Jaynes–Cummings–Hubbard model on the triangular lattice at filling 1/2

Each site of the infinite triangular lattice holds any number of photons a, and one two-level atom with lowering operator σ, so that n = a†a + σ†σ counts excitations. A site has 6 neighbours.
H = −Σ_⟨ij⟩ K_ij + Σ u_i, with K_ij = a_i†a_j + h.c. and u = −30(a†σ + σ†a).
Bound e, the lowest energy per site at mean density ⟨n⟩ = 1/2.

Bounds and percentage ranges are rounded outwards (lower ends down, upper ends up), and the tail's coefficients down. Gaps and other percentages come from the printed numbers.

Anderson's bound writes H as a sum of overlapping cluster Hamiltonians h, each at least its lowest level. A chemical potential handles the density: replacing u by v = u + 30n shifts e by 15. Each h conserves N = Σ n, so small N can be diagonalized (levels at or near the minimum are rounded down, to certified floors). For the tail of large N, h is bounded by a sum of one-site floors, since ±K_ij ≤ n_i + n_j, and a tangent to the lower polariton, −30√n, gives u ≥ −67/4 − (900/67)n.
A bond has h = −K₁₂ + (1/6)(v₁ + v₂). On |σ, σ⟩, |a, σ⟩, |a, a⟩, |aσ, 0⟩, |a², 0⟩ (symmetrized) it is [10, −5√2, 0, 0, 0; −5√2, 10, −5√2, −1, 0; 0, −5√2, 10, 0, −2; 0, −1, 0, 10, −5√2; 0, 0, −2, −5√2, 10]. For N = 0…2 the lowest levels are 0, −0.525, −0.448. For whole n the floor is (118/67)n − 67/24 ≥ 1.7n − 67/24 on each end, so h ≥ 1.7N − 67/12, which is at least −0.4834 from N = 3 on. So e ≥ −15 + 3 × (−0.525) ≥ −16.575.

For the star of bonds around a site, let h be 0.51u + 15.6n at the centre, plus the mean of 0.49u + 15.3n − 3K over its 6 neighbours. For N = 0…6 the lowest levels are 0, −0.458, −0.63, −0.6937, −0.673, −0.567, −0.357, and none is below 0.045 from there to N = 17. For whole n the floor is 5.7492n − 8.5425 ≥ 0.92n − 8.5425 on the centre and 0.95298n − 1.368 ≥ 0.92n − 1.368 on each of 6 tips, so h ≥ 0.92N − 16.7505, which is at least −0.1905 from N = 18 on. The stars add up to H with u replaced by u + 30.9n, so e ≥ −15.45 − 0.6937 ≥ −16.144.

Trial states bound e from above. The best Gutzwiller product of one-site states that was found has probabilities P(0), P(1), … ≈ 0.513, 0.474, 0.013, <0.001, … with |⟨a⟩| = 0.46 and |⟨σ⟩| = 0.38. From its unrounded amplitudes, on-site energy −14.736 and hopping −1.256 give e ≤ −15.992. Products of clusters of 2 sites, holding 1/6 of the bonds, give −15.997. Those of 3 sites, holding 1/3 of the bonds, give −16.004. Those of 4 sites, holding 5/12 of the bonds, give −16.008.

In the table, a cluster's bonds first have equal weights within a class, each with its share of its ends. Then each u, n and bond gets its own weight. The chemical potential is optimized for every entry. Sectors up to the listed N are certified one by one, on symmetric states, which hold the lowest level by Perron–Frobenius. A star's rim is the bonds among its tips. Gaps from the reweighted bounds to −16.008 are relative to T = 1.26, the size of the hopping energy in the cluster product.
clusters | sites | N ≤ | states in the largest sector | e ≥ (equal) | e ≥ (reweighted) | gap | seconds
bonds | 2 | 18 | 37 | −16.575 | −16.575 | 45% | 0.05
pairs of adjacent bonds | 3 | 5 | 56 | −16.277 | −16.277 | 21% | 0.1
triangles | 3 | 5 | 22 | −16.253 | −16.253 | 19% | 0.03
two triangles on one bond | 4 | 8 | 421 | −16.251 | −16.247 | 19% | 0.4
stars | 7 | 21 | 56246 | −16.127 | −16.127 | 9.4% | 17
stars with their rims | 7 | 15 | 186866 | −16.135 | −16.125 | 9.3% | 95

Once averaged over the lattice's symmetries, a state has the same ⟨n⟩, ⟨u⟩ and ⟨K⟩ throughout each class, and reweighting exploits that. The optimum of the equally weighted stars with their rims has these uncertified averages:
part | averages | its best share of the class's u or K
α: 1 site of degree 6 | ⟨n⟩ = 0.50, ⟨u⟩ = −14.64 | 0.43
β: 6 sites of degree 3 | ⟨n⟩ = 0.50, ⟨u⟩ = −14.81 | 0.57
6 bonds α–β | ⟨K⟩ = 0.45 | 0.86
6 bonds β–β | ⟨K⟩ = 0.46 | 0.14
After reweighting, ⟨u⟩ = −14.76 on sites and ⟨K⟩ = 0.45 on bonds. Leaving the weights of n, of u or of the bonds unoptimized gives −16.133, −16.133 or −16.134. With all weights free, also making equivalent sites agree on every P(n) up to n = 4 adds nothing visible. At the reweighted optimum (−16.125) the 7-site cluster has N = 3 and 4 with weights 0.50 and 0.50, and P(n) ≈ 0.511, 0.478, 0.011, <0.001, … on a site of degree 6, against 0.513, 0.475, 0.012, <0.001, … in the cluster product. Thus −16.125 ≤ e ≤ −16.008, and the Gutzwiller bound is too high by 1.2% to 11% of T.

With the hopping scaled by s, using reweighted two triangles on one bond:
s | e ≥ | Gutzwiller e ≤
1/4 | −15.268 | −15.201
1/2 | −15.567 | −15.431
3/4 | −15.894 | −15.694
5/4 | −16.622 | −16.322
3/2 | −17.016 | −16.683
2 | −17.857 | −17.485
As e is concave in s, the true hopping energy at s = 1 is at least (−17.857 + 16.008)/1 = −1.849 and at most (−16.008 + 15.268)/0.75 < −0.986.